Weighted clusters for the spin-1/2 XY model on a modulated dice lattice, J = (0.4, 1, 0.8), Δ = 0

Spins 1/2 sit on an infinite dice lattice with a periodic pattern of couplings. Its 2D cell has twelve sites (A, B1 to B3, C1 to C6, D1, D2), and C4(0,1) is C4 shifted by (0,1) cells. Each cell's 24 bonds form three symmetry classes:
class 1, J₁ = 0.4: A–C1, A–C2, A–C3, A–C4(0,1), A–C5, A–C6 (making six-arm stars)
class 2, J₂ = 1: B1–C2, B1–C3, B1–C4, B1–C5(0,−1), B2–C1, B2–C3, B2–C4(1,0), B2–C6(1,−1), B3–C1(−1,0), B3–C2, B3–C5(−1,0), B3–C6 (making a connected net)
class 3, J₃ = 0.8: B1–D1, B1–D2, B2–D1(1,0), B2–D2, B3–D1, B3–D2(−1,1) (making a connected net)
H = Σ J (SˣᵢSˣⱼ + SʸᵢSʸⱼ + Δ SᶻᵢSᶻⱼ) counts each bond once, with Δ = 0 and ħ = 1. Bound the ground-state energy per site, e.

Bounds are rounded outwards (lower ones down, upper ones up). Gaps and percentages come from the printed numbers.

Let t₁, t₂, t₃ be the means of ⟨SˣSˣ + SʸSʸ⟩ over each class and z₁, z₂, z₃ those of ⟨SᶻSᶻ⟩ over each class. Then e = 0.2 t₁ + t₂ + 0.4 t₃. One bond splits by its total Sᶻ, with levels −0.2, 0.2, 0 in class 1; −0.5, 0.5, 0 in class 2; −0.4, 0.4, 0 in class 3. Term by term, e ≥ −(1/2) × 0.2 − 0.5 − (1/2) × 0.4 = −0.8000.

Any state bounds e from above. These repeat a unit along the given cell vectors, perhaps with commuting or disjoint gates on top, so that interval arithmetic can evaluate them on the infinite lattice.
optimized unit | repeated by | e ≤
twelve unentangled spins | (1,0) (0,1) | −0.4 + 10⁻⁶
twelve spins with 24 commuting gates exp(−iθSᶻSᶻ), one a bond, in local axes | (1,0) (0,1) | −0.4292
two 12-site clusters | (1,0) (1,−2) | −0.4226
one 12-site cluster joined by two 4-site and one 3-site gate | (1,0) (0,1) | −0.4310

For Anderson's cluster bound, spread one cell's total couplings, 2.4 for t₁, 12 for t₂, 4.8 for t₃, 0 for z₁, 0 for z₂ and 0 for z₃, over the matching terms in a cluster, to make an operator W. Averaged over its symmetry copies, ⟨W⟩ = 12e in the ground state, so e ≥ λ/12 for its lowest eigenvalue λ. The weights can be tuned, and other terms added with weights that cancel over equivalent places, since neither changes that average. These are six of 50 clusters tried with tuned weights, each the best trade-off of bound and simplicity in its size range, except V, picked as a weaker contrast:
I, a class-2 bond with four of its seven neighbours: B1, C2, C3, A, D1, C4
II, a class-2 bond with six of its seven neighbours: B1, C2, C3, A, D1, B3, D2, C5(0,−1)
III, a class-2 bond with its seven neighbours and one further site: B1, C2, C3, A, D1, B3, C4, D2, C5(0,−1), C6
IV, a class-2 bond with its seven neighbours and three further sites: B1, C2, C3, A, D1, B3, C4, D2, C5(0,−1), C6, B2(−1,0), A(0,−1)
V, a class-2 hexagon with six of its 13 neighbours: B1, C2, B3, C1(−1,0), B2(−1,0), C4, A, A(−1,0), A(0,−1), D2, D2(−1,0), D2(−1,1)
VI, a class-3 bond with its seven neighbours and five further sites: B1, D1, D2, B3, B2(−1,0), C1(−1,0), C2, C4, C3, C5(0,−1), A, A(0,−1), B2, B3(1,−1)

The table has certified lower bounds on e, with the number of free weights in brackets. The gap is from a row's best bound to the best trial state's energy, relative to that energy's magnitude, 0.4310.
cluster | sites | bonds by class | equal weights | tuned weights | added pair terms | added four-site terms | gap | seconds
I | 6 | 2+3+1 | −0.4939 | −0.4919 (6) | −0.4919 (8) | −0.4919 (14) | 14% | 0.1
II | 8 | 2+4+3 | −0.4830 | −0.4687 (12) | −0.4679 (24) | not run | 8.6% | 0.3
III | 10 | 3+6+3 | −0.4681 | −0.4564 (18) | −0.4539 (48) | not run | 5.3% | 1
IV | 12 | 5+7+4 | −0.4690 | −0.4523 (26) | −0.4497 (84) | not run | 4.3% | 12
V | 12 | 3+6+3 | −0.4784 | none free | none free | not run | 11% | 0.2
VI | 14 | 4+10+6 | −0.4696 | −0.4498 (16) | −0.4475 (54) | not run | 3.8% | 13
On VI, tuned weights close 51% of the gap from −0.4696 and added pair terms 6.0%. The 10 sites of III beat the 12 of V by 0.0245.

Number the sites of II from 1 to 8. Each row's terms share its weight evenly.
for | terms | equal weight | mean in a ground state of that W | tuned weight
t₁ | 2–4 | 1.2 | −0.269 | 2.41
t₁ | 3–4 | 1.2 | −0.340 | −0.01
t₂ | 1–2 | 3 | −0.264 | 9.55
t₂ | 1–3 | 3 | −0.293 | 1.4
t₂ | 1–8 | 3 | −0.321 | 1.1
t₂ | 2–6 | 3 | −0.347 | −0.05
t₃ | 1–5 | 1.6 | −0.262 | 2.34
t₃ | 1–7 | 1.6 | −0.282 | 2.4
t₃ | 5–6 | 1.6 | −0.324 | 0.06
z₁ | 2–4 | 0 | −0.047 | −0.44
z₁ | 3–4 | 0 | −0.096 | 0.44
z₂ | 1–2 | 0 | −0.044 | −6.11
z₂ | 1–3 | 0 | −0.059 | 1.8
z₂ | 1–8 | 0 | −0.074 | 2.15
z₂ | 2–6 | 0 | −0.109 | 2.16
z₃ | 1–5 | 0 | −0.032 | 0.07
z₃ | 1–7 | 0 | −0.036 | 0
z₃ | 5–6 | 0 | −0.091 | −0.07
Equal weights let t₂ be −0.347 on 2–6 but −0.264 on the equivalent 1–2. Tuning gives these two terms the weights −0.050 and 9.6, and both means become −0.294 in a mixture of the tuned W's lowest states. For total Sᶻ = 0, 1, 2, 3, 4, W's lowest levels are −5.6238, −5.6238, −5.2579, −3.9207, 0.0000. With these rounded weights, interval Cholesky factorization proves W ≥ −5.6239, so e ≥ −0.4687.

That optimum still tells apart operators that the lattice makes equivalent. Added terms equalize the set below, the best of up to four tried, using two of the twelve further free weights.
added terms | mean beforehand | weight
SˣSˣ + SʸSʸ on 2–7 | 0.266 | −0.8
SˣSˣ + SʸSʸ on 3–5 | 0.280 | 0.4
SˣSˣ + SʸSʸ on 5–8 | 0.286 | 0.4
The 18 earlier weights are now 2.5, −0.1, 9.7, 1.2, 1, 0.1, 3.1, 0.7, 1, −0.4, 0.4, −6.2, 1.8, 2, 2.4, −0.7, 1.6, −0.9. With this rounding, W ≥ −5.6172, so e ≥ −0.4681, a gain of 0.0006. The table's −0.4679 comes from a separate certificate, with all 24 free weights tuned to seven decimals.

The best lower bound is the table's entry for VI with added pair terms, whose certificate isn't printed. So −0.4475 ≤ e ≤ −0.4310, which is 0.0310 to 0.0475 below the unentangled state's −0.4. Quantum Monte Carlo on 768 sites at temperature 1/40 gives an uncertified −0.4344 ± 0.0001, 79% of the way from the lower bound to the upper.
uncertified mean | optimum of cluster VI | best trial state | difference × coefficient in e
t₁ | −0.2961 | −0.2554 | 0.0081
t₂ | −0.2787 | −0.2746 | 0.0041
t₃ | −0.2738 | −0.2634 | 0.0042
z₁ | −0.0531 | −0.0177 | 0.0000
z₂ | −0.0404 | −0.0394 | 0.0000
z₃ | −0.0338 | −0.0296 | 0.0000
The last column adds up to 0.0164, which differs from cluster VI's gap of 0.0165 owing to rounding.

Retuning cluster IV, without added terms, at other values of Δ gives these bounds, beside some of its uncertified means:
Δ | e ≥ | z₁ | z₂ | z₃
−0.6 | −0.4173 | −0.03 | −0.03 | −0.03
−0.4 | −0.4279 | −0.04 | −0.04 | −0.03
−0.2 | −0.4395 | −0.04 | −0.04 | −0.03
0.2 | −0.4663 | −0.05 | −0.05 | −0.04
0.4 | −0.4814 | −0.06 | −0.05 | −0.04
0.8 | −0.5173 | −0.08 | −0.07 | −0.05
Used as a trial state at another Δ, the original ground state has energy e + (0.2 z₁ + z₂ + 0.4 z₃)(Δ), which can't be below that row's bound. Since e ≤ −0.4310, Δ = 0.8 gives 0.2 z₁ + z₂ + 0.4 z₃ ≥ (−0.5173 + 0.4310)/0.8 ≥ −0.108 and Δ = −0.6 gives 0.2 z₁ + z₂ + 0.4 z₃ ≤ (−0.4173 + 0.4310)/(−0.6) ≤ −0.022.